CH₃ torsion in 1,1,1-trichloroethane: the A–E splitting

The CH₃ group of 1,1,1-trichloroethane (SMILES CC(Cl)(Cl)Cl) turns about its C–C bond. In cm⁻¹, on 2π-periodic functions,

H = −5.25 d²/dφ² + V, V = 1974(1 − cos 3φ)/2 + 16(1 − cos 6φ)/2.

V was fitted to MP2/def2-TZVP energies along a relaxed scan, and F = 5.25 comes from the reduced moment of inertia; the rounded numbers define H.

H mixes the waves exp(imφ) only within a class of m modulo 3. Let E_A and E_E be the lowest levels for m ≡ 0 and m ≡ 1, and bound δ = E_E − E_A. All claims are about this model, not about experiment.

Bounds, including derived ones, are rounded outwards (lower ones down, upper ones up). Widths, ratios and the difference of two Ritz values come from the printed numbers.

With c = cos 3φ, V = 1003 − 987c − 16c² ≥ 0. The positive function exp(bc) has local energy Hψ/ψ = V + 47.25(bc − b²(1 − c²)). At b = 3.15 that is 534.1619 − 838.1625c + 452.8381c², least at c = 0.925, so by Barta's inequality both levels are at least 146.32.

In plane waves the diagonal is 5.25m² + 995, and m is coupled to m ± 3 by −493.5 and to m ± 6 by −4. For E_E keep the 7 waves m = −8, −5, −2, 1, 4, 7, 10, whose diagonal entries are 1331, 1126.25, 1016, 1000.25, 1079, 1252.25, 1520. The lowest eigenvector of this block is about (0.148, 0.348, 0.530, 0.568, 0.435, 0.238, 0.087), and gives E_E ≤ 158.4.

Since V ≥ 0 and E_E ≤ 158.4, on the omitted waves H − E_E is at least the diagonal matrix 5.25m² − 158.4, which is 476.85 at m = −11, 728.85 at m = 13, 870.6 at m = −14 and 1185.6 at m = 16, and larger beyond. Eliminating them (a Schur complement) therefore takes at most Σₘ H_am H_mb/(5.25m² − 158.4) from the block, as a matrix in a and b. The corners lose 493.5²/476.85 + 4²/870.6 = 510.75 at m = −8 and 493.5²/728.85 + 4²/1185.6 = 334.16 at m = 10; the off-diagonal entries beside them lose 4.14 and 2.71, and the diagonal loses 0.0336 at m = −5 and 0.0220 at m = 7. With 131.4 subtracted from its diagonal, the lowered block has the positive pivots 688.9, 635.3, 496.7, 372.3, 282.8, 240.8, 2.5. So E_E ≥ 131.4.

Keeping more waves of least |m| in each class gives (fewer than 3 do not bound δ, and are left out):

waves | E_A | E_E | δ | width/final δ | time
3 | ≤ 318.4 | ≤ 323.0 | no bound | – | 3 ms
5 | [−164, 187] | [−703, 190] | [−890, 354] | 6.5×10¹⁰ | 20 ms
7 | [139.8, 157.3] | [131.4, 158.4] | [−26, 19] | 2.4×10⁹ | 30 ms
9 | [151.3, 152.4] | [151.0, 152.6] | [−1.4, 1.3] | 1.4×10⁸ | 60 ms
11 | [151.857, 151.906] | [151.843, 151.922] | [−0.07, 0.07] | 7300000 | 70 ms
13 | [151.8755, 151.8771] | [151.8750, 151.8778] | [−0.0021, 0.0023] | 230000 | 90 ms
15 | [151.875969, 151.876002] | [151.875960, 151.876025] | [−4.2×10⁻⁵, 5.6×10⁻⁵] | 5100 | 100 ms
17 | [151.87597766, 151.87597814] | [151.8759775, 151.8759787] | [−0.7×10⁻⁶, 1.1×10⁻⁶] | 94 | 100 ms
19 | [151.8759777656, 151.8759777707] | [151.875977783, 151.875977796] | [1.2×10⁻⁸, 3.1×10⁻⁸] | 0.99 | 200 ms
21 | [151.875977766506, 151.875977766546] | [151.87597778563, 151.87597778574] | [1.908×10⁻⁸, 1.924×10⁻⁸] | 0.0084 | 200 ms
23 | [151.87597776651259, 151.87597776651283] | [151.87597778564909, 151.87597778564975] | [1.913626×10⁻⁸, 1.913716×10⁻⁸] | 4.7×10⁻⁵ | 300 ms

With 3 waves the omitted floor, 189 at |m| = 6, is not above the rounded upper bound 318.4, so E_A has no Schur bound. Barta's bound misses E_A by 5.6, or 2.9×10⁸ times δ, and the Schur bound overtakes it with 9 waves. The two levels' brackets separate with 19 waves. The difference of two Ritz values is no bound: with 17 waves it is 5.6×10⁻⁷. For 1,1,1-trichloroethane the splitting is 573.69 to 573.72 Hz, 3.65×10⁻⁹ of the free rotor's value 5.25 cm⁻¹.

Changing one thing at a time:

change | waves | E_A | δ | lower end/1.913626×10⁻⁸
CD₃ (F = 2.65) | 31 | [108.58, 108.59] | [4.094×10⁻¹³, 4.095×10⁻¹³] | 2.14×10⁻⁵
cos 6φ term dropped | 23 | [149.68, 149.69] | [2.12097×10⁻⁸, 2.12101×10⁻⁸] | 1.11
coefficient 1974 lowered to 1700 | 23 | [141.02, 141.03] | [1.091×10⁻⁷, 1.092×10⁻⁷] | 5.70
coefficient 1974 raised to 2300 | 25 | [163.86, 163.87] | [2.775×10⁻⁹, 2.776×10⁻⁹] | 0.145

Without the term in cos 6φ H is Mathieu's operator with q = 1974/47.25 ≈ 41.7778. The deep-well formula 283.5·√(2/π)·q^(3/4)·exp(−4√q) gives 2.197×10⁻⁸, which is 1.04 times the certified 2.12097×10⁻⁸.

Gaps and ratios use the printed bounds unless stated. Intermediate decimals and uncertified values are each rounded from full precision. The final splitting is the row with 23 waves.